Order of two Bloch levels at Z in a tetragonal lattice with space group P4/ncc

A particle in the infinite continuum has H = −∇² + V, with

V = −3 C₁ − 2 C₂ + 1.5 C₃
C₁ = sin x sin y
C₂ = sin 2x cos y sin z − cos x sin 2y sin z
C₃ = sin x sin 2z + sin y sin 2z

The coordinates are the phases bᵢ·r of the cell's reciprocal basis, so ∇² = ∂x² + ∂y² + 1.5∂z², with energies in units of ħ²b₁²/2m. Reciprocal vectors G = (h, j, l) have integer entries, and |G|² = h² + j² + 1.5l².

At Bloch vector k = (0, 0, 1/2), sector A is odd under (x, y, z) → (−x, −y, −z) and (y + π, −x, −z). Sector B is even under (y + π, −x, −z), and odd under (−y + π, x, z). Bound their lowest levels, E_A and E_B, and Δ = E_B − E_A.

Bounds and percentage ranges are rounded outwards (lower limits down, upper ones up), and each term in a sum's upper bound is rounded up. Percentages, and bounds on Δ for this V, come from the printed numbers.

Term by term V ≥ −(3×1 + 2×2 + 1.5×2) = −10, and subdividing the cell proves V ≥ v = −6.01.

Sector A has symmetrized waves of kinetic energy 0.375, 1.375, 2.375, …, of which eight are needed.

function | kinetic energy t | mean square
f₁ = sin(z/2) | 0.375 | 1/2
f₂ = sin x sin y sin(z/2) | 2.375 | 1/8
f₃ = sin x cos(3z/2) + sin y cos(3z/2) | 4.375 | 1/2
f₄ = sin(2x + y) cos(z/2) + sin(x − 2y) cos(z/2) | 5.375 | 1/2
f₅ = sin(2x − y) cos(z/2) − sin(x + 2y) cos(z/2) | 5.375 | 1/2
f₆ = sin(2x + y) cos(3z/2) + sin(x − 2y) cos(3z/2) | 8.375 | 1/2
f₇ = sin(2x − y) cos(3z/2) − sin(x + 2y) cos(3z/2) | 8.375 | 1/2
f₈ = sin x cos(5z/2) + sin y cos(5z/2) | 10.375 | 1/2

C₁f₁ = f₂
C₂f₁ = (1/4) f₄ + (1/4) f₅ − (1/4) f₆ − (1/4) f₇
C₃f₁ = (1/2) f₃ − (1/2) f₈
Vf₁ = −3 f₂ + 0.75 f₃ − 0.5 f₄ − 0.5 f₅ + 0.5 f₆ + 0.5 f₇ − 0.75 f₈

So f₁ has energy θ = 0.375, and squared couplings (after normalization) w₂ = 3²/4 = 2.25, w₃ = 0.75² = 0.5625, w₄ = 0.5² = 0.25, w₅ = 0.5² = 0.25, w₆ = 0.5² = 0.25, w₇ = 0.5² = 0.25 and w₈ = 0.75² = 0.5625. W = V − v is nonnegative with mean 6.01 in f₁, so Cauchy–Schwarz gives W ≥ |Wf₁⟩⟨Wf₁|/⟨f₁, Wf₁⟩ (Aronszajn). This rank-one term lifts the lowest level of −∇² + v from −5.635 to at least E, for any E between that and the next level, −4.635, at which Σ w/(t + v − E) ≤ 6.01²/(E + 5.635) − 6.01. At E = −4.64 the left side is 2.25/1.005 + 0.5625/3.005 + 0.5/4.005 + 0.5/7.005 + 0.5625/9.005 ≤ 2.239 + 0.188 + 0.125 + 0.072 + 0.063 = 2.687 and the right is at least 30.291, so E_A ≥ −4.64. V averages 0 in f₂, so f₁ + u f₂ has energy (0.375 − 1.5 u + 0.59375 u²)/(1 + 0.25 u²), and u = 1.1 gives E_A ≤ −0.42.

Sector B starts at t = 1.375, 2.375, 4.375, …, of which 13 are needed.

function | t | mean square
g₁ = sin x cos(z/2) − sin y cos(z/2) | 1.375 | 1/2
g₂ = cos x cos y sin(z/2) | 2.375 | 1/8
g₃ = sin(2x + y) cos(z/2) − sin(x − 2y) cos(z/2) | 5.375 | 1/2
g₄ = sin(2x − y) cos(z/2) + sin(x + 2y) cos(z/2) | 5.375 | 1/2
g₅ = cos x cos y sin(3z/2) | 5.375 | 1/8
g₆ = cos 2x sin(3z/2) − cos 2y sin(3z/2) | 7.375 | 1/2
g₇ = sin 2x sin 2y sin(z/2) | 8.375 | 1/8
g₈ = cos(3x + y) sin(z/2) + cos(x − 3y) sin(z/2) | 10.375 | 1/2
g₉ = cos(3x − y) sin(z/2) + cos(x + 3y) sin(z/2) | 10.375 | 1/2
g₁₀ = sin 2x sin 2y sin(3z/2) | 11.375 | 1/8
g₁₁ = cos(3x + y) sin(3z/2) + cos(x − 3y) sin(3z/2) | 13.375 | 1/2
g₁₂ = cos(3x − y) sin(3z/2) + cos(x + 3y) sin(3z/2) | 13.375 | 1/2
g₁₃ = cos 2x sin(5z/2) − cos 2y sin(5z/2) | 13.375 | 1/2

C₁g₁ = −(1/2) g₁ − (1/4) g₃ + (1/4) g₄
C₂g₁ = (1/2) g₂ + (1/2) g₅ − (1/2) g₇ − (1/8) g₈ − (1/8) g₉ − (1/2) g₁₀ − (1/8) g₁₁ − (1/8) g₁₂
C₃g₁ = −(1/4) g₆ − (1/4) g₁₃
Vg₁ = 1.5 g₁ − g₂ + 0.75 g₃ − 0.75 g₄ − g₅ − 0.375 g₆ + g₇ + 0.25 g₈ + 0.25 g₉ + g₁₀ + 0.25 g₁₁ + 0.25 g₁₂ − 0.375 g₁₃

Here θ = 1.375 + 1.5 = 2.875, and w₂ = 1²/4 = 0.25, w₃ = 0.75² = 0.5625, w₄ = 0.75² = 0.5625, w₅ = 1²/4 = 0.25, w₆ = 0.375² = 0.140625, w₇ = 1²/4 = 0.25, w₈ = 0.25² = 0.0625, w₉ = 0.25² = 0.0625, w₁₀ = 1²/4 = 0.25, w₁₁ = 0.25² = 0.0625, w₁₂ = 0.25² = 0.0625 and w₁₃ = 0.375² = 0.140625. Now W has mean 7.51, and E = −3.65 lies between −4.635 and −3.635. The sum is 0.25/0.015 + 1.375/3.015 + 0.140625/5.015 + 0.25/6.015 + 0.125/8.015 + 0.25/9.015 + 0.265625/11.015 ≤ 16.667 + 0.457 + 0.029 + 0.042 + 0.016 + 0.028 + 0.025 = 17.264, against 7.51²/0.985 − 7.51 ≥ 49.748, so E_B ≥ −3.65. V averages 0 in g₂, so g₁ + u g₂ has energy (2.875 − 0.5 u + 0.59375 u²)/(1 + 0.25 u²), and u = 3.2 gives E_B ≤ 2.07.

So far −3.23 ≤ Δ ≤ 6.71, which leaves the order open. Now let P project on a sector's n functions of least kinetic energy, listed above or not. Ritz's upper bound ignores the rest. Schur's lower bound keeps the couplings to them, but lowers V to −6.01 among them. Aronszajn's lowers W = V + 6.01 ≥ 0 to WP(PWP)⁻¹PW, and also bounds the second level, which Temple's inequality needs.

sector | n | Ritz (upper) | Schur | Aronszajn | Temple | (upper − best lower)/splitting | time
A | 1 | 0.38 | −4.64 | −4.64 | no bound | 184% | 4 ms
A | 3 | −0.42 | −2.94 | −2.75 | no bound | 85% | 5 ms
A | 9 | −0.86 | −1.30 | −1.24 | no bound | 14% | 6 ms
A | 20 | −1.066 | −1.117 | −1.112 | −6.737 | 1.7% | 8 ms
A | 46 | −1.0976 | −1.1010 | −1.1008 | −1.5739 | 0.12% | 14 ms
A | 104 | −1.100215 | −1.100267 | −1.100266 | −1.113575 | 0.0019% | 36 ms
B | 1 | 2.88 | −3.68 | −3.65 | no bound | 239% | 5 ms
B | 4 | 2.02 | −1.08 | −0.88 | no bound | 106% | 6 ms
B | 11 | 1.72 | 1.51 | 1.52 | 0.28 | 7.3% | 6 ms
B | 25 | 1.639 | 1.620 | 1.621 | 1.449 | 0.66% | 8 ms
B | 59 | 1.62809 | 1.62756 | 1.62757 | 1.61617 | 0.019% | 17 ms
B | 131 | 1.6276741 | 1.6276714 | 1.6276714 | 1.6275655 | 9.9×10⁻⁵% | 50 ms

Hence 2.7278864 ≤ Δ ≤ 2.7279401, and A is lower. Among all the levels at this k (uncertified), E_A is shared by bands 1 and 2 and E_B is shared by bands 13 and 14.

First-order perturbation theory gives Δ = 2.5. Second order gives 0.375 − 2.25/2 − 0.5625/4 − 0.5/5 − 0.5/8 − 0.5625/10 ≈ −1.1094 for A, which is provably too low, by 0.33% to 0.34% of |Δ|. For B it gives 2.875 − 0.25/1 − 1.375/4 − 0.140625/6 − 0.25/7 − 0.125/9 − 0.25/10 − 0.265625/12 ≈ 2.1611, which is provably too high, by about 20% of |Δ|.

By Hellmann–Feynman, ⟨C⟩ is a level's slope in that term's amplitude. Every term has mean 0 in f₁. The means in the converged states are uncertified, and the last column is proved.

term | mean in state A | in g₁ | in state B | Δ without the term
C₁ | 0.58 | −1/2 | −0.07 | [0.940, 0.941]
C₂ | 0.03 | 0 | 0.41 | [3.25, 3.26]
C₃ | −0.63 | 0 | −0.12 | [2.31, 2.32]